Certified bond orders and spin densities of an acyclic C₁₂H₁₄ cation in the Hubbard model

The neutral parent is C₁₂H₁₄, with the SMILES [CH2]C([CH2])=C(C(=C)C=C)C(=C)C=C. Its 12 carbons, numbered in that order, have one π orbital each, and the 11 bonds are 1–2–3, 4–5–6, 7–8, 9–10, 11–12, 2–4, 4–9, 5–7 and 9–11. The Hamiltonian is H = −t Σ hᵢⱼ + U Σ nᵢ↑nᵢ↓, where hᵢⱼ = Σσ (c†ᵢσ cⱼσ + h.c.) hops along a bond. Here t = 1 and U = 2, so energies are in units of t.

Consider the lowest state of this finite lattice model with 11 π electrons and total spin S = Sᶻ = 1/2, or the equal mixture if there are several. We bound its expectation values of 12 local operators X, such as h₇₈, Sᶻ₁, n₆↑n₆↓ and S₇·S₈. A bond's order is ⟨hᵢⱼ⟩/2.

Bounds are rounded outwards (lower ones down, upper ones up, after a tiny safety margin that can shift even round values). Ratios and percentages come from the printed numbers.

The Hückel levels are ±2.272, ±1.618, ±1.492, ±0.780, ±0.618 and 0 (twice), so 11 free electrons leave an open shell, with one in the two orbitals at 0. A Lanczos vector of spin 1/2 over 731,808 determinants shows that the lowest doublet has ⟨H⟩ ≤ −9.6877, against −8.8485 for the best determinant found, a correlation energy of 0.8392. So that doublet's ⟨X⟩ lies between the least and greatest values over all moments that obey its ceiling on ⟨H⟩, make ⟨A†B⟩ a positive semidefinite matrix, and have ⟨A†Z⟩ = 0 for Z = Σnᵢ − 11 and the total Sᶻ − 1/2 and S⁺. They are also invariant under the four permutations of the atoms that preserve H. A and B run over 1, cᵢσ, nᵢ, nᵢ↑nᵢ↓, cᵢ↑cᵢ↓ and the spins Sᵢ and the families below, together with adjoints, spin-rotated images and i ↔ j.

level | added | moments | ⟨H⟩ ≥ | room under the ceiling | room/correlation energy | seconds for all X
1 | nᵢ↓cᵢ↑ on the 12 atoms | 604 | −10.3024 | 0.6147 | 73% | 9.2
2 | Sᶻᵢcⱼ↑ + S⁻ᵢcⱼ↓ on the 11 bonds | 1186 | −9.9342 | 0.2465 | 29% | 48
3 | c†ᵢσ cⱼσ′ and cᵢσ cⱼσ′ on the 11 bonds | 1964 | −9.9074 | 0.2197 | 26% | 170
4 | stationarity conditions, ⟨[H, A†B]⟩ = 0, true of any eigenstate, for A and B of the form cᵢ↑ or nᵢ↓cᵢ↑ | 2102 | −9.8882 | 0.2005 | 24% | 280

Each end of each interval on ⟨X⟩ has its own verified certificate.

X | level 1 | level 2 | level 3 | level 4 | symmetry-averaged trial state
h₁₂ | [0.55, 1.42] | [0.79, 1.38] | [0.809, 1.357] | [0.924, 1.295] | 1.145
h₂₄ | [−0.16, 1.62] | [0.23, 1.39] | [0.316, 1.363] | [0.474, 1.162] | 0.871
h₄₅ | [0.26, 1.34] | [0.56, 1.24] | [0.605, 1.217] | [0.707, 1.127] | 0.936
h₅₇ | [0.17, 1.45] | [0.40, 1.25] | [0.427, 1.225] | [0.584, 1.034] | 0.768
h₇₈ | [0.82, 1.94] | [1.18, 1.88] | [1.217, 1.864] | [1.382, 1.733] | 1.657
h₇₈ − h₅₇ | [−0.44, 1.66] | [0.04, 1.40] | [0.094, 1.369] | [0.380, 1.137] | 0.889
Sᶻ₁ | [−0.25, 0.35] | [−0.20, 0.34] | [−0.161, 0.329] | [−0.127, 0.310] | 0.288
Sᶻ₂ | [−0.23, 0.34] | [−0.22, 0.23] | [−0.161, 0.193] | [−0.114, 0.085] | −0.051
n₂↑n₂↓ | [−0.01, 0.50] | [0.02, 0.35] | [0.032, 0.341] | [0.103, 0.225] | 0.170
n₆↑n₆↓ | [−0.01, 0.30] | [0.005, 0.201] | [0.006, 0.193] | [0.038, 0.135] | 0.079
S₅·S₇ | [−0.61, 0.61] | [−0.31, 0.05] | [−0.264, 0.032] | [−0.222, 0.017] | −0.085
S₇·S₈ | [−0.68, 0.68] | [−0.58, −0.25] | [−0.564, −0.270] | [−0.488, −0.330] | −0.454

Level 2 proves that bond 7–8 has a higher order than 5–7. No level proves that the spin density on atom 2 is negative, as in the trial state. Subtracting level 4's intervals of h₇₈ and h₅₇ would give [0.348, 1.149], 1.06 times as wide as bounding the difference itself. Stationarity narrows the intervals by 11% for Sᶻ₁ up to 61% for n₂↑n₂↓.

A worse trial state raises the ceiling. At level 3 the interval for h₅₇ then grows like this:

ceiling raised by | room | interval | width/√room
0 | 0.2197 | [0.427, 1.225] | 1.7
0.2 | 0.4197 | [0.264, 1.357] | 1.7
0.7 | 0.9197 | [−0.024, 1.563] | 1.7
3 | 3.2197 | [−0.805, 1.933] | 1.5

From the first row to the third, the width goes as the room to the power 0.48, near the ½ expected if the least energy at fixed ⟨X⟩ is quadratic in ⟨X⟩.